Rydberg blockade on a 34-site patch of the maple-leaf lattice, at detuning Δ = 3

34 atoms sit on a triangular grid of spacing 1 (dots are empty):
 .   .   .   1   2   .
   .   3   .   4   5   .
 .   6   7   8   9   .
  10  11  12  13   .   .
14  15   .  16  17  18
  19  20  21  22  23  24
 .  25  26  27   .  28
   .   .  29  30   .   .
 .   .  31  32   .   .
   .  33  34   .   .   .
A radius of 1.9 blockades 120 pairs. No such pair may be doubly excited. In units of half the Rabi frequency, H = −Σ σˣᵢ − Δk on the allowed configurations, where k counts excited atoms and Δ = 3. Bound the lowest energy E₀.

Bounds, including those on Hψ/ψ, ⟨k⟩ and the cliques' levels, are rounded outwards (lower ones down, upper ones up) unless marked ≈. Widths come from the printed bounds.

Keeping the blockade only inside the cliques {1,2,4,5}, {3,6,7,11}, {8,9,12,13}, {10,14}, {15,19,20,25}, {16,17,21,22}, {18,23,24,28}, {26,27,29,30}, {31,32,33,34} enlarges the space, which can only lower the energy. Each clique is then a superatom whose drive grows as √size, with lowest level −(3 + √(9 + 4×4))/2 = −4 and −(3 + √(9 + 4×2))/2 > −3.562, so E₀ ≥ −8×4 − 3.562 = −35.562.

Off-diagonal elements are ≤ 0, so E₀ ≥ min Hψ/ψ for any ψ > 0 (Barta). The N(k) configurations with k excitations leave at most F(k) atoms free to be excited. Take ψ = 1.04ᵏ. Then Hψ/ψ (last column) is lowest for an excited set that leaves the most free:
k | N | such a set | its free atoms | F | −k/1.04 − 3k − 1.04F ≥
0 | 1 | {} | {1…34} | 34 | −35.36
1 | 34 | {33} | {1…30} | 30 | −35.17
2 | 441 | {2,33} | {3,6,7,8,10…30} | 25 | −33.93
3 | 2808 | {1,7,9} | {14,15,16,18…34} | 20 | −32.69
4 | 9391 | {1,6,9,14} | {16,18,21…34} | 16 | −32.49
5 | 16,361 | {1,6,9,14,24} | {16,21,22,25,26,27,29…34} | 12 | −32.29
6 | 14,003 | {1,6,9,14,16,18} | {25,26,29…34} | 8 | −32.09
7 | 5274 | {1,6,9,14,16,18,25} | {30…34} | 5 | −32.94
8 | 694 | {2,6,8,14,17,25,27,28} | {31,33,34} | 3 | −34.82
9 | 14 | {1,6,9,14,16,18,25,30,33} | {} | 0 | −35.66
So this ψ gives E₀ ≥ −35.66. From above, ψ = 12ᵏ weights the rows by N×144ᵏ, mostly k = 7 (1.33%), k = 8 (25.26%) and k = 9 (73.38%). The unrounded weights give ⟨k⟩ ≥ 8.719, so E₀ ≤ −(3 + 2/12)⟨k⟩ ≤ −27.61.

Now let ψ be any function of k. Barta gives E₀ ≥ −33.6 if every ratio r(k) = ψ(k+1)/ψ(k) has F(k)r(k) ≤ 33.6 − 3k − k/r(k−1). Rounding each down:
  r(0) = 33.6/34 → 0.9882
  r(1) = (33.6 − 3 − 1/0.9882)/30 → 0.9862
  r(2) = (33.6 − 6 − 2/0.9862)/25 → 1.0228
  r(3) = (33.6 − 9 − 3/1.0228)/20 → 1.0833
  r(4) = (33.6 − 12 − 4/1.0833)/16 → 1.1192
  r(5) = (33.6 − 15 − 5/1.1192)/12 → 1.1777
  r(6) = (33.6 − 18 − 6/1.1777)/8 → 1.3131
  r(7) = (33.6 − 21 − 7/1.3131)/5 → 1.4538
  r(8) = (33.6 − 24 − 8/1.4538)/3 → 1.3657
and finally 33.6 − 27 − 9/1.3657 ≈ 0.010 ≥ 0. This is a tridiagonal eigenproblem with squared off-diagonals (k+1)F(k) = 34, 60, 75, 80, 80, 72, 56, 40, 27. Rayleigh's upper bound replaces F(k) by its mean (k+1)N(k+1)/N(k), giving 34, 2²×441/34 ≈ 51.9, 3²×2808/441 ≈ 57.3, 4²×9391/2808 ≈ 53.5, 5²×16361/9391 ≈ 43.6, 6²×14003/16361 ≈ 30.8, 7²×5274/14003 ≈ 18.5, 8²×694/5274 ≈ 8.42, 9²×14/694 ≈ 1.63.

Barta's and Rayleigh's bounds, each optimized separately, with parameters counted after symmetry and widths relative to the 3.5413 that driving provably gains below −27:
  ψ(k), from the two tridiagonal eigenvalues (9 parameters): [−33.5978, −27.8898], 161%
  a factor per excited atom (34 parameters, 2 s): [−34.6749, −30.5385], 117%
  × a function of k (42 parameters, 2 s): [−32.7328, −30.5390], 62%
  × a factor per free atom (75 parameters, 12 s): [−30.9033, −30.5411], 10%
  eigenvector (all 49,021 configurations, 0.4 s): [−30.5414, −30.5413]

With 75 parameters, the ψ found by minimizing ⟨H⟩ has min Hψ/ψ ≈ −39.40, while Barta's best ψ has ⟨H⟩ ≈ −29.12.

Eigenvectors also give E₀ ≥ −28.5496 at Δ = 2.75 and −32.5651 at 3.25. By concavity in Δ, the ground state's ⟨k⟩ lies between 4(30.5413 − 28.5496) = 7.9668 and 4(32.5651 − 30.5413) = 8.0952.